Delsarte–Yudin bounds for 77 particles on the sphere S² with the double-Gaussian potential exp(−4r²) − 0.5 exp(−12r²)

N = 77 classical particles lie on the unit sphere in ℝ³, and r is the chord between two. The energy E sums exp(−4r²) − 0.5 exp(−12r²) over all 2926 pairs, and E₀ is its minimum. Particles may coincide.

Bounds are rounded outwards (lower ones down, upper ones up). Gaps and the slack on the trial come from the printed bounds, and shares of the slack are rounded so that they add up.

Write exp(−4r²) − 0.5 exp(−12r²) as f(t), with t = x·y = 1 − r²/2. The zonal polynomials of S² are P₁ = t, P₂ = (3t² − 1)/2, P₃ = (5t³ − 3t)/2, P₄ = (35t⁴ − 30t² + 3)/8, P₅ = (63t⁵ − 70t³ + 15t)/8, … By the addition theorem, each structure factor S_k = 1 + (2/77) Σ_pairs P_k(t) is a sum of squares. For h = Σ c_k P_k,
E = 2964.5 c₀ − 38.5 h(1) + Σ_pairs (f − h) + 38.5 Σ_(k≥1) c_k S_k,
so E₀ ≥ 2964.5 c₀ − 38.5 h(1) if h ≤ f and c₁, c₂, … ≥ 0. Numerically f = 0.0521 + 0.134 P₁ + 0.164 P₂ + 0.143 P₃ + 0.0926 P₄ + 0.0405 P₅ + 0.00222 P₆ − 0.0186 P₇ − 0.0256 P₈ − 0.0244 P₉ + … The negative P₇ term rules out h = f.

Linear programs find h, and interval arithmetic proves h ≤ f. The dual optimum (uncertified) gives a particle w partners at each contact point t, and its first negative S_k shows the least degree worth trying next.
degree | t (w) with w ≥ 0.01 | f(t) | lower bound | next S_k ≤ −0.002 (k ≤ 30) | seconds
1 | −0.013 (76) | 0.0003 | 0.8 | S₂ = −37 | 0.07
2 | −1 (19), 0.316 (57) | 1×10⁻⁷, 0.004 | 9.1 | S₃ = −40 | 0.06
3 | −0.583 (38), 0.556 (38) | 3×10⁻⁶, 0.029 | 41.9 | S₄ = −28 | 0.06
4 | −1 (8.4), −0.3 (38.9), 0.666 (28.7) | 1×10⁻⁷, 3×10⁻⁵, 0.069 | 76.3 | S₅ = −30 | 0.09
5 | −0.794 (19.6), −0.081 (31.8), 0.662 (22.3), 1 (2.3) | 6×10⁻⁷, 0.0002, 0.067, 0.5 | 102.56 | S₆ = −13 | 0.08
7 | −1 (3.1), −0.707 (18.8), −0.077 (27.9), 0.616 (23), 1 (3.3) | 1×10⁻⁷, 1×10⁻⁶, 0.0002, 0.046, 0.5 | 105.41 | S₉ = −8.7 | 0.1
9 | −0.941 (5.8), −0.659 (17.1), −0.063 (27.1), 0.619 (22.8), 1 (3.3) | 2×10⁻⁷, 2×10⁻⁶, 0.0002, 0.047, 0.5 | 105.51 | S₁₀ = −9.3 | 0.09
12 | −1 (0.81), …, −0.231 (15.9), 0.028 (14.6), 0.615 (22.6), 1 (3.4) | 1×10⁻⁷, …, 5×10⁻⁵, 0.0004, 0.046, 0.5 | 105.79 | S₁₈ = −0.030 | 0.1
30 | −0.999 (0.8), …, −0.224 (9.2), 0.027 (14.6), 0.615 (22.6), 1 (3.4) | 1×10⁻⁷, …, 6×10⁻⁵, 0.0004, 0.046, 0.5 | 105.79 | – | 0.2

The best of 300 descents puts the particles on 20 sites, to within r = 0.02: 1 site holding 5, 15 sites holding 4 and 4 sites holding 3. Between sites t runs from −1 to 0.749. Its S_k start 0.0068, 0.0062, 0.024, 0.012, 0.088, 1.1, 3.0, 20, 1.8. Its verified energy gives 105.79 ≤ E₀ ≤ 107.89. Random positions average 152.40, so the correlation energy (the amount that the upper bound saves) is 44.51. Relative to the correlation energy, the gap is 241% at degree 1, 222% at 2, 148% at 3, 71% at 4, 12% at 5, 5.6% at 7, 5.3% at 9, 4.7% at 12 and 4.7% at 30.

A short certificate is exactly
h = 0.04199 + 0.1084 P₁ + 0.1311 P₂ + 0.111 P₃ + 0.0694 P₄ + 0.0306 P₅ + 0.0075 P₆,
with h ≤ f proved on 16 subintervals. It has h(1) = 0.49999 against f(1) = 0.5, so E₀ ≥ 105.22. Its slack on the trial is 2.67. From unrounded values, the S_k supply 23.0% of that, including S₃ (3.9%), S₅ (3.9%) and S₆ (11.7%). The table shares out the rest, assigning the trial's pairs to the nearest local minimum of f − h.
t | P₁, P₂, P₃, P₄, P₅, P₆ | f | h | pairs | share of slack
−1 | −1, 1, −1, 1, −1, 1 | 1×10⁻⁷ | −0.00001 | 148 | 0.7%
−0.706 | −0.706, 0.248, 0.179, −0.407, 0.374, −0.145 | 1×10⁻⁶ | −0.00008 | 775 | 4.8%
−0.078 | −0.078, −0.491, 0.116, 0.352, −0.142, −0.273 | 0.00018 | 0.00009 | 1067 | 18.3%
0.616 | 0.616, 0.069, −0.34, −0.418, −0.192, 0.132 | 0.04628 | 0.04624 | 824 | 53.2%
1 | 1, 1, 1, 1, 1, 1 | 0.50000 | 0.49999 | 112 | under 0.1%

The same h gives E₀ ≥ 0.020995N² − 0.249995N for every N.
N | lower | trial's sites × occupancy | upper
75 | 99.34 | 3×5 + 13×4 + 2×3 + 1×2 | 101.82
76 | 102.26 | 2×5 + 12×4 + 6×3 | 105.13
77 | 105.22 | 1×5 + 15×4 + 4×3 | 107.89
78 | 108.23 | 1×5 + 13×4 + 7×3 | 111.52
79 | 111.28 | 2×5 + 15×4 + 3×3 | 114.20

Must particles come close? If all pairs have r ≥ r₀, h ≤ f is only needed there, and degree 30 gives E ≥ 105.96 for r₀ = 0.02, E ≥ 106.87 for r₀ = 0.05 and E ≥ 110.10 for r₀ = 0.1. The last exceeds the upper bound, so every ground state has a pair with r < 0.1.